Closed walks for free fermions on a wheel with five spokes

Each site has one fermion mode, and the number of particles is free. Enclose the lowest eigenvalue E₀ of
  (a) H = (−c₁†c₂ − c₁†c₅ + c₁†c₆ − c₂†c₃ + c₂†c₆ − c₃†c₄ + c₃†c₆ − c₄†c₅ + c₄†c₆ + c₅†c₆ + h.c.) + c₁†c₁ + c₂†c₂ + c₃†c₃ + c₄†c₄ + c₅†c₅ + c₆†c₆
  (b) H = (c₁†c₂ + c₁†c₅ − c₁†c₆ + c₂†c₃ − c₂†c₆ + c₃†c₄ − c₃†c₆ + c₄†c₅ − c₄†c₆ − c₅†c₆ + h.c.) + 2c₁†c₁ + 2c₂†c₂ + 2c₃†c₃ + 2c₄†c₄ + 2c₅†c₅
  (c) H = (−c₁†c₂ − c₁†c₅ − c₁†c₆ − c₂†c₃ − c₂†c₆ − c₃†c₄ − c₃†c₆ − c₄†c₅ − c₄†c₆ − c₅†c₆ + h.c.) + c₁†c₁ + c₂†c₂ + c₃†c₃ + c₄†c₄ + c₅†c₅ − c₆†c₆
  (d) H = (−2c₁†c₂ − 2c₁†c₅ − c₁†c₆ − 2c₂†c₃ − c₂†c₆ − 2c₃†c₄ − c₃†c₆ − 2c₄†c₅ − c₄†c₆ − c₅†c₆ + h.c.) − c₁†c₁ − c₂†c₂ − c₃†c₃ − c₄†c₄ − c₅†c₅ + c₆†c₆

Bounds, including intermediate ones, are rounded outwards (lower ones down, upper ones up). Percentages come from the rounded numbers as printed.

(a) Let T be the one-particle matrix. Filling its negative levels gives E₀ = (tr T − S)/2, with S = tr |T|. S is bounded through the traces of powers of T, which are sums over closed walks. Here tr T = 6. Applied to each site's unit vector, T, T² and T³ give
  site 1 (and 2, 3, 4, 5, in another order): (1, −1, 0, 0, −1, 1), (4, −1, 2, 2, −1, 0), (6, −7, 1, 1, −7, 6)
  site 6: (1, 1, 1, 1, 1, 1), (0, 0, 0, 0, 0, 6), (6, 6, 6, 6, 6, 6)
Their squared norms add up to tr T² = 5·4 + 6 = 26, tr T⁴ = 5·26 + 36 = 166 and tr T⁶ = 5·172 + 216 = 1076. By Hölder's inequality, √((tr T²)³/tr T⁴) ≤ S ≤ √(n tr T²) for n sites. That is √(26³/166) ≤ S ≤ √(6·26), or 10.2897 ≤ S ≤ 12.4900.

By the rows' sums of absolute values, every level has a size x between 0 and 6. Sum over the levels a polynomial that is nonnegative there, and whose only odd power is x:
  (x − 2)²(6 − x)(x + 10) = −x⁴ + 72x² − 256x + 240, so S ≤ (−166 + 72·26 + 240·6)/256 = 1573/128 ≤ 12.2891
  (x² − 3x + 1)²(x² + 6x + 10) = x⁶ − 15x⁴ + 75x² − 54x + 10, so S ≤ (1076 − 15·166 + 75·26 + 10·6)/54 = 298/27 ≤ 11.0371
Finally, E₀ = (6 − S)/2.

Hence −2.5186 ≤ E₀ ≤ −2.1448, a gap of 7.3% of the upper bound's depth below the spectrum's mean (at 3). Numerically (uncertified) E₀ ≈ −2.4495, so the upper bound has 82% of the slack.

(b) Here tr T = 10. Applied to each site's unit vector, T, T² and T³ give
  site 1 (and 2, 3, 4, 5): (2, 1, 0, 0, 1, −1), (7, 5, 2, 2, 5, −4), (28, 23, 15, 15, 23, −21)
  site 6: (−1, −1, −1, −1, −1, 0), (−4, −4, −4, −4, −4, 5), (−21, −21, −21, −21, −21, 20)
So tr T² = 5·7 + 5 = 40, tr T⁴ = 5·123 + 105 = 720 and tr T⁶ = 5·2733 + 2605 = 16270. By Hölder's inequality, √(40³/720) ≤ S ≤ √(6·40), or 9.4280 ≤ S ≤ 15.4920.

Now x ≤ 5:
  (2x − 3)²(5 − x)(x + 8) = −4x⁴ + 187x² − 507x + 360, so S ≤ (−4·720 + 187·40 + 360·6)/507 = 40/3 ≤ 13.3334
  (x² − 6x + 6)²(x² + 12x + 42) = x⁶ − 54x⁴ + 1188x² − 2592x + 1512, so S ≤ (16270 − 54·720 + 1188·40 + 1512·6)/2592 ≤ 13.1104
  x(2x − 5)²(5 − x)(8x² + 80x + 225) = −32x⁶ + 1300x⁴ − 18125x² + 28125x, so S ≥ (32·16270 − 1300·720 + 18125·40)/28125 ≥ 11.0094
Finally, E₀ = (10 − S)/2.

Hence −1.5552 ≤ E₀ ≤ −0.5047, a gap of 19% of the upper bound's depth below the spectrum's mean (at 5). Numerically E₀ ≈ −1.0000, so the lower bound has 53% of the slack.

(c) Here tr T = 4. Applied to each site's unit vector, T, T² and T³ give
  site 1 (and 2, 3, 4, 5): (1, −1, 0, 0, −1, −1), (4, −1, 2, 2, −1, 2), (4, −9, −1, −1, −9, −8)
  site 6: (−1, −1, −1, −1, −1, −1), (2, 2, 2, 2, 2, 6), (−8, −8, −8, −8, −8, −16)
So tr T² = 5·4 + 6 = 26, tr T⁴ = 5·30 + 56 = 206 and tr T⁶ = 5·244 + 576 = 1796. By Hölder's inequality, √(26³/206) ≤ S ≤ √(6·26), or 9.2369 ≤ S ≤ 12.4900.

Now x ≤ 6:
  (x − 2)²(6 − x)(x + 10) = −x⁴ + 72x² − 256x + 240, so S ≤ (−206 + 72·26 + 240·6)/256 = 1553/128 ≤ 12.1329
  (x² − 4x + 3)²(x² + 8x + 19) = x⁶ − 23x⁴ + 235x² − 384x + 171, so S ≤ (1796 − 23·206 + 235·26 + 171·6)/384 = 699/64 ≤ 10.9219
  x(x − 3)²(6 − x)(2x² + 24x + 81) = −2x⁶ + 117x⁴ − 2349x² + 4374x, so S ≥ (2·1796 − 117·206 + 2349·26)/4374 ≥ 9.2738
Finally, E₀ = (4 − S)/2.

Hence −3.4610 ≤ E₀ ≤ −2.6369, a gap of 18% of the upper bound's depth below the spectrum's mean (at 2). Numerically E₀ ≈ −3.2361, so the upper bound has 73% of the slack.

(d) Here tr T = −4. Applied to each site's unit vector, T, T² and T³ give
  site 1 (and 2, 3, 4, 5): (−1, −2, 0, 0, −2, −1), (10, 5, 5, 5, 5, 4), (−34, −39, −29, −29, −39, −26)
  site 6: (−1, −1, −1, −1, −1, 1), (4, 4, 4, 4, 4, 6), (−26, −26, −26, −26, −26, −14)
So tr T² = 5·10 + 6 = 56, tr T⁴ = 5·216 + 116 = 1196 and tr T⁶ = 5·6556 + 3576 = 36356. By Hölder's inequality, √(56³/1196) ≤ S ≤ √(6·56), or 12.1175 ≤ S ≤ 18.3304.

Now x ≤ 6:
  (2x − 5)²(6 − x)(x + 11) = −4x⁴ + 339x² − 1445x + 1650, so S ≤ (−4·1196 + 339·56 + 1650·6)/1445 = 4820/289 ≤ 16.6783
  (x² − 8x + 13)²(x² + 16x + 77) = x⁶ − 89x⁴ + 3771x² − 13312x + 13013, so S ≤ (36356 − 89·1196 + 3771·56 + 13013·6)/13312 ≤ 16.4638
  x(x − 3)²(6 − x)(2x² + 24x + 81) = −2x⁶ + 117x⁴ − 2349x² + 4374x, so S ≥ (2·36356 − 117·1196 + 2349·56)/4374 ≥ 14.7059
Finally, E₀ = (−4 − S)/2.

Hence −10.2319 ≤ E₀ ≤ −9.3529, a gap of 12% of the upper bound's depth below the spectrum's mean (at −2). Numerically E₀ ≈ −10.2138, so the upper bound has 98% of the slack.